A particle in a wavy disc with the harmonics 3 and 5

A hard wall follows (ρ cos t, ρ sin t), with ρ = 1 + 0.1 cos 3t + 0.1 cos 5t. Bound the lowest eigenvalue λ of the continuum −∇² inside.

Bounds, including those on the sums u and v, are rounded outwards (lower ones down, upper ones up). Percentages come from the printed bounds.

The area is 1.01π, so Faber–Krahn gives λ ≥ 5.725. In polar coordinates, these two sums solve −∇²ψ = k²ψ exactly, for k = 2.42 and 2.57:

u = J₀(2.42r) − 0.02 J₁(2.42r) cos θ − 0.07 J₂(2.42r) cos 2θ + 0.57 J₃(2.42r) cos 3θ + 0.12 J₄(2.42r) cos 4θ + 7.8 J₅(2.42r) cos 5θ − 3 J₆(2.42r) cos 6θ − 21 J₇(2.42r) cos 7θ − 330 J₈(2.42r) cos 8θ
v = J₀(2.57r) + 0.03 J₁(2.57r) cos θ − 0.12 J₂(2.57r) cos 2θ + 0.66 J₃(2.57r) cos 3θ + 0.07 J₄(2.57r) cos 4θ + 5.6 J₅(2.57r) cos 5θ − 2.1 J₆(2.57r) cos 6θ − 15 J₇(2.57r) cos 7θ − 190 J₈(2.57r) cos 8θ

Along the part of the wall that symmetry doesn't repeat, with each term rounded to four decimals and left out if that gives zero:

t | r | u on the wall | v on the wall
0° | 1.200 | −0.2258 − 0.0075 − 0.0338 + 0.1663 + 0.0143 + 0.2925 − 0.0287 − 0.0434 − 0.1276 = 0.0063 | −0.2872 + 0.0092 − 0.0584 + 0.2136 + 0.0100 + 0.2705 − 0.0277 − 0.0456 − 0.1152 = −0.0308
15° | 1.097 | −0.1217 − 0.0088 − 0.0282 + 0.0989 + 0.0054 + 0.0513 + 0.0062 + 0.0323 = 0.0354 | −0.1925 + 0.0117 − 0.0498 + 0.1288 + 0.0038 + 0.0478 + 0.0066 + 0.0293 = −0.0143
30° | 0.913 | 0.1046 − 0.0096 − 0.0139 − 0.0029 − 0.0755 + 0.0064 + 0.0062 + 0.0079 = 0.0232 | 0.0301 + 0.0138 − 0.0253 − 0.0021 − 0.0713 + 0.0062 + 0.0066 + 0.0073 = −0.0347
45° | 0.859 | 0.1793 − 0.0081 − 0.0571 − 0.0047 − 0.0464 − 0.0034 − 0.0098 = 0.0498 | 0.1067 + 0.0118 − 0.0763 − 0.0034 − 0.0439 − 0.0036 − 0.0090 = −0.0177
60° | 0.950 | 0.0561 − 0.0054 + 0.0145 − 0.1025 − 0.0033 + 0.0521 − 0.0079 − 0.0047 + 0.0108 = 0.0097 | −0.0189 + 0.0077 + 0.0262 − 0.1358 − 0.0024 + 0.0491 − 0.0078 − 0.0050 + 0.0098 = −0.0771
75° | 1.026 | −0.0397 − 0.0026 + 0.0269 − 0.0860 + 0.0043 + 0.1424 + 0.0150 + 0.0194 = 0.0797 | −0.1138 + 0.0036 + 0.0481 − 0.1130 + 0.0031 + 0.1335 + 0.0160 + 0.0177 = −0.0048
90° | 1.000 | −0.0079 + 0.0304 + 0.0079 + 0.0106 − 0.0319 = 0.0091 | −0.0826 + 0.0546 + 0.0057 + 0.0103 − 0.0291 = −0.0411
105° | 0.974 | 0.0249 + 0.0027 + 0.0257 + 0.0767 + 0.0036 − 0.1129 − 0.0107 + 0.0130 = 0.0230 | −0.0501 − 0.0039 + 0.0464 + 0.1014 + 0.0026 − 0.1061 − 0.0114 + 0.0119 = −0.0092
120° | 1.050 | −0.0686 + 0.0049 + 0.0158 + 0.1278 − 0.0047 − 0.0818 − 0.0139 + 0.0091 + 0.0232 = 0.0118 | −0.1418 − 0.0066 + 0.0282 + 0.1675 − 0.0033 − 0.0765 − 0.0135 + 0.0096 + 0.0211 = −0.0153
135° | 1.141 | −0.1693 + 0.0060 + 0.1071 − 0.0123 + 0.1668 + 0.0222 − 0.0875 = 0.0330 | −0.2367 − 0.0077 + 0.1387 − 0.0086 + 0.1550 + 0.0234 − 0.0792 = −0.0151
150° | 1.087 | −0.1106 + 0.0080 − 0.0162 − 0.0052 + 0.1648 + 0.0167 − 0.0197 + 0.0301 = 0.0679 | −0.1820 − 0.0107 − 0.0286 − 0.0037 + 0.1538 + 0.0163 − 0.0208 + 0.0273 = −0.0484
165° | 0.903 | 0.1180 + 0.0108 − 0.0238 − 0.0645 + 0.0028 − 0.0215 − 0.0017 + 0.0073 = 0.0274 | 0.0438 − 0.0155 − 0.0434 − 0.0858 + 0.0020 − 0.0203 − 0.0018 + 0.0067 = −0.1143
180° | 0.800 | 0.2609 + 0.0116 − 0.0237 − 0.0678 + 0.0036 − 0.0472 − 0.0030 + 0.0029 − 0.0057 = 0.1316 | 0.1917 − 0.0172 − 0.0438 − 0.0911 + 0.0026 − 0.0448 − 0.0030 + 0.0032 − 0.0052 = −0.0076

A fine grid with a bound on the second derivative proves u ≥ 0.0051 and v ≤ −0.0020 on the whole wall. As v(0) = 1, a nodal domain of v lies inside, so λ ≤ 2.57² = 6.6049. If u were negative somewhere inside, that nodal domain would have the level 2.42², and so by Faber–Krahn an area of at least 0.9874π. For r ≤ 0.2, |Jₘ(x)| ≤ (x/2)ᵐ/m! gives u ≥ J₀(0.484) − 0.009 > 0. The remaining area 0.97π is too small. So u is positive, and by Barta λ ≥ 2.42² = 5.8564. Linear programs for the coefficients, which must leave a margin for the gaps in the grid, give:

highest order | lower | upper | gap/upper | time
0 | 4.01 | 9.04 | 56% | 0.2 s
1 | 4.23 | 8.37 | 49% | 0.3 s
2 | 4.61 | 7.68 | 40% | 0.3 s
4 | 4.89 | 7.38 | 34% | 0.4 s
7 | 5.76 | 6.72 | 14% | 0.7 s
11 | 6.00 | 6.47 | 7.3% | 1.0 s
17 | 6.11 | 6.35 | 3.8% | 1.5 s

The best lower bound, 6.11, beats Faber–Krahn by 6.7%.